Interstitial ordering on the pyrochlore lattice, with a hard core, V₃ and V₃′

The infinite pyrochlore lattice has sites (0,0,0), (1,1,0), (1,0,1), (0,1,1), repeated with periods (2,2,0), (2,0,2) and (0,2,2), with metric R² = x² + y² + z². Each site has an occupation n = 0 or 1, and H = Σ V nᵢnⱼ, counting each pair once, with couplings labelled by symmetry class. No two particles may form a pair of class 1 or 2. The particles model guest atoms in the octahedral sites of a spinel framework, ignoring any lower symmetry of the host.

class | R² | example | pairs per site
1 | 2 | (0,0,0) to (1,1,0) | 3
2 | 6 | (0,0,0) to (2,−1,1) | 6
3 | 8 | (0,0,0) to (−2,2,0), no site at its midpoint | 3
3′ | 8 | (0,0,0) to (2,2,0), a site at its midpoint | 3

Bound the least energy per site E₀ at each filling θ from 0 to close packing, for (V₃, V₃′) = (5, −4) and (−5, 3).

With spatial averages θ = ⟨n⟩ and P = ⟨nᵢnⱼ⟩, the energy per site is E = 3V₃P₃ + 3V₃′P₃′. An inequality that holds in every state of a small cluster can be averaged over all the cluster's symmetry images. That makes it a linear constraint on these moments in any configuration, periodic or not. Below, a, b, c, … are the values on a cluster's sites, in order, and brackets give the classes of their pairs. Coexisting domains of two structures attain the chord between their points (θ, E). Kanamori's method proves a chord to be E₀ by writing E minus the chord as a sum of nonnegative terms.

For (5, −4), E = 15P₃ − 12P₃′. A search of periodic cells suggests these structures, with moments (θ, P₃, P₃′):
I: the empty lattice; (0, 0, 0); E = 0
II: particles only at (0,0,0), (2,2,0), (−1,3,0), (1,5,0), (1,−2,3), (−1,0,3), (2,1,3), (0,3,3), with periods (4,4,0), (4,−4,0), (2,0,6) (48-site cell); (1/6, 0, 1/18); E = −2/3
III: particles only where x + y + z ≡ 0 mod 4 (4-site cell); (1/4, 1/4, 1/4); E = 3/4

On the regular tetrahedron a (0,0,0), b (2,2,0), c (2,0,2), d (0,2,2) [bc, bd, cd in class 3; ab, ac, ad in 3′], the integer N = b+c+d−a has ⟨N⟩ = 2θ and ⟨N²⟩ = 4θ + 6P₃ − 6P₃′, so N(N−1) ≥ 0 gives L₁ = θ + 3P₃ − 3P₃′ ≥ 0.
Chord I–II is exact, as E + 4θ = 4L₁ + 3P₃ ≥ 0.
On the 7-site cluster a (2,1,−1), b (1,2,−1), c (0,0,0), d (1,1,0), e (2,2,0), f (1,0,1), g (0,1,1) [ab, ac, ad, ae, af, bc, bd, be, bg, cd, cf, cg, de, df, dg, ef, eg, fg excluded; ag, bf, ce in 3′], N = a+b+c+d+e+f+g has ⟨N⟩ = 7θ and ⟨N²⟩ = 7θ + 6P₃′, so (N−1)(N−2) ≥ 0 gives L₂ = 1 − 7θ + 3P₃′ ≥ 0.
On a (0,0,0), b (1,1,0), c (2,2,0), d (1,0,1), e (0,1,1), f (3,2,1), g (2,3,1), k (2,0,2), l (3,1,2), m (0,2,2), add these lines, whose means follow the arrows:
  2(a + m) − (b + c + d + e + f + g + k + l) → −4θ
  3ck + bl + df + eg → 6P₃
  −2(ac + ak + am) → −6P₃′
  dg + ef + el + gk − 2(fm + lm) → 0, in a further class 4, with R² = 10
Over 37 allowed states the least sum is −1, so L₃ = 1 − 4θ + 6P₃ − 6P₃′ ≥ 0.
Chord II–III is exact, as E − (17θ − 7/2) = L₂ + (5/2)L₃ ≥ 0.
On (0,0,0), (−2,2,0) [in class 3], L₄ = ⟨b(1−a)⟩ = θ − P₃ ≥ 0.
Also 1/4 − θ = (1/6)L₂ + (1/12)L₃ + (1/2)L₄, so III is close-packed.

So at chemical potential μ the ground state has θ = 1/6 for −4 < μ < 17. A linear program at fixed θ also bounds E₀, starting from the range that the one-site moment leaves each term alone (Fréchet's inequalities). The table gives its bound at the θ of II and III as larger clusters are admitted, and the worst gap there, relative to |E| = 3/4 of III.

θ | 1/6 | 1/4 | gap
each term alone (Fréchet) | −2 | −3 | 500%
plus L on ≤ 4 sites | −2/3 | −1 | 233%
plus L on ≤ 7 sites | −2/3 | −1/2 | 167%
plus L on ≤ 10 sites | −2/3 | 3/4 | 0

For (−5, 3), E = −15P₃ + 9P₃′. The candidates are:
I: θ = 0, E = 0
IV: particles only where x + y − z ≡ 2 mod 8 (8-site cell); (1/8, 1/8, 0); E = −15/8
III: θ = 1/4, E = −3/2

Chord I–IV is exact, as E + 15θ = 15L₄ + 9P₃′ ≥ 0.
On a (2,1,−1), b (1,2,−1), c (0,0,0), d (1,1,0), e (2,2,0), f (2,−1,1), g (1,0,1), k (0,1,1), l (−1,2,1), m (1,−1,2), o (2,0,2), p (−1,1,2), r (0,2,2), add:
  −6(c + d + g + k) → −24θ
  −2(eo + er + or) − 6(af + bl + mp) → −24P₃
  3(ak + bg + dm + dp + fk + gl) + 2(ce + co + cr) → 24P₃′
Over 84 allowed states the least sum is −6, so L₅ = 1 − 4θ − 4P₃ + 4P₃′ ≥ 0.
Chord IV–III is exact, as E − (3θ − 9/4) = 6L₄ + (9/4)L₅ ≥ 0.
So θ = 1/8 for −15 < μ < 3.

The searches whose results were kept took 0.2 s, with candidate clusters and inequalities already listed.